Bound states of a network with five attractive vertices and four leads

The wires are AB, AL, CJ, FI, GI of length 1; BC, CD, DE, DF, DG, EH, HJ, HK, JL, KL of length 2. Half-infinite leads start at C, G and I (two of them). A continuous ψ has the energy ∫ψ′² + Σαψ(vertex)², with α = −1 at B, E, I, J and K; α = 0 at C, H and L; α = 1 at A, D, F and G. Count the levels λ = −κ² below the continuum, and bound them.

Bounds on λ and κ are rounded outwards (lower ones down, upper ones up), and for the supersolution κ coth κℓ is rounded down and κ/sinh κℓ up. Percentages and factors come from the printed bounds, and are rounded up.

For given vertex values, named after the vertices, the least energy is approached with ψ linear on the wires and nearly constant on the leads:

3A² + B²/2 + 2C² + 3D² + 5F²/2 + 5G²/2 + 3H²/2 + I² + J² + 2L² − 2AB − 2AL − BC − CD − 2CJ − DE − DF − DG − EH − 2FI − 2GI − HJ − HK − JL − KL
= 3(A − B/3 − L/3)² + (1/6)(B − 3C − 2L)² + (5/2)(F − D/5 − 2I/5)² + (5/2)(G − D/5 − 2I/5)² + (1/5)(I − 2D)² + 2(D − C/4 − E/4)² − (1/8)(E + C + 4H)² + (1/2)(C + H − 2J − 2L)² − (J − H/2 + 5L/2)² + (13/4)(H − 2K/13 − L/13)² − (1/13)(K + 7L)² + 9L².

With three negative squares, there are exactly three negative levels.

Cutting every wire at its midpoint lowers all levels, and forcing ψ = 0 at a vertex's neighbours raises the lowest. Either way, each attractive vertex is left at the centre of a star, whose κ solves one equation.

vertex | cut star | pinned star
B | κ[tanh(κ/2) + tanh(κ)] = 1, κ ≤ 0.888 | unbound: Σ1/ℓ = 3/2 ≥ 1
E, K | κ[2 tanh(κ)] = 1, κ ≤ 0.772 | unbound: Σ1/ℓ = 1 ≥ 1
I | κ[2 + 2 tanh(κ/2)] = 1, κ ≤ 0.416 | unbound: Σ1/ℓ = 2 ≥ 1
J | κ[tanh(κ/2) + 2 tanh(κ)] = 1, κ ≤ 0.67 | unbound: Σ1/ℓ = 2 ≥ 1

So λ₁ ≥ −0.789. No pinned star binds, though the network does.

For given vertex values, the least energy plus κ²∫ψ² is a quadratic form. Its matrix Q has the diagonal α + κ×(leads) + Σκ coth κℓ and the off-diagonals −κ/sinh κℓ. At κ = 0.52, (κ coth κℓ, κ/sinh κℓ) is (1.088, 0.957) for ℓ = 1; (0.668, 0.421) for ℓ = 2. Rounded down and applied to (13, 23, 11, 6, 37, 2, 2, 23, 2, 20, 52, 18), Q gives

A: 3.176×13 − 0.957×(23 + 18) = 2.051
B: 0.756×23 − 0.957×13 − 0.421×11 = 0.316
C: 2.944×11 − 0.421×(23 + 6) − 0.957×20 = 1.035
D: 3.672×6 − 0.421×(11 + 37 + 2 + 2) = 0.14
E: 0.336×37 − 0.421×(6 + 23) = 0.223
F: 2.756×2 − 0.421×6 − 0.957×2 = 1.072
G: 3.276×2 − 0.421×6 − 0.957×2 = 2.112
H: 2.004×23 − 0.421×(37 + 20 + 52) = 0.203
I: 2.216×2 − 0.957×(2 + 2) = 0.604
J: 1.424×20 − 0.957×11 − 0.421×(23 + 18) = 0.692
K: 0.336×52 − 0.421×(23 + 18) = 0.211
L: 2.424×18 − 0.957×13 − 0.421×(20 + 52) = 0.879

Such a positive vector with no negative row (a supersolution) makes Q positive semidefinite, so λ₁ ≥ −0.2704. In general Q has one negative pivot for each level below −κ². Take the pivots from A to L.

At κ = 0.51 they are 3.17, 0.458, 2.53, 3.58, 0.275, 2.69, 3.20, 1.33, 1.55, 0.884, 0.167, 0.026, and at 0.509 the negative one is L's −0.0095, so −0.2601 ≤ λ₁ ≤ −0.2590.
At κ = 0.306 they are 3.06, 0.275, 1.66, 3.11, 0.051, 2.42, 2.72, −3.03, 0.961, 0.769, 0.164, 0.0076, and at 0.305 the negative ones are H's −3.1 and L's −0.019, so −0.09364 ≤ λ₂ ≤ −0.09302.
At κ = 0.176 they are 3.02, 0.203, 1.05, 2.85, −0.043, 2.61, 2.78, 6.47, 0.587, 0.152, −0.0053, 0.147, and at 0.175 the negative ones are E's −0.044, K's −0.0062 and L's −2.3, so −0.03098 ≤ λ₃ ≤ −0.03062.

Against those upper bounds, κ² of the deepest cut stars overstates the binding energies by at most a factor of 3.1, a factor of 6.5 and a factor of 20, and the supersolution, with κ set just above the numerical ground state's, overstates the first by at most 4.5%.

With R the inverse of the zero-energy form's matrix, changing one α by −1/Rᵥᵥ makes that form singular, and a level passes through zero.

vertex | α | Rᵥᵥ | the count becomes
A | 1 | −5/9 | 2 for α ≥ 14/5
B | −1 | −59/9 | 2 for α ≥ −50/59 ≈ −0.847
C | 0 | −1 | 2 for α ≥ 1
D | 1 | 1/9 | 4 for α < −8
E | −1 | −41/9 | 2 for α ≥ −32/41 ≈ −0.780
F | 1 | 59/45 | 4 for α < 14/59 ≈ 0.237
G | 1 | 59/45 | 4 for α < 14/59 ≈ 0.237
H | 0 | 1/9 | 4 for α < −9
I | −1 | 49/9 | 4 for α < −58/49 ≈ −1.18
J | −1 | 0 | 3 for every α
K | −1 | −68/9 | 2 for α ≥ −59/68 ≈ −0.868
L | 0 | 1/9 | 4 for α < −9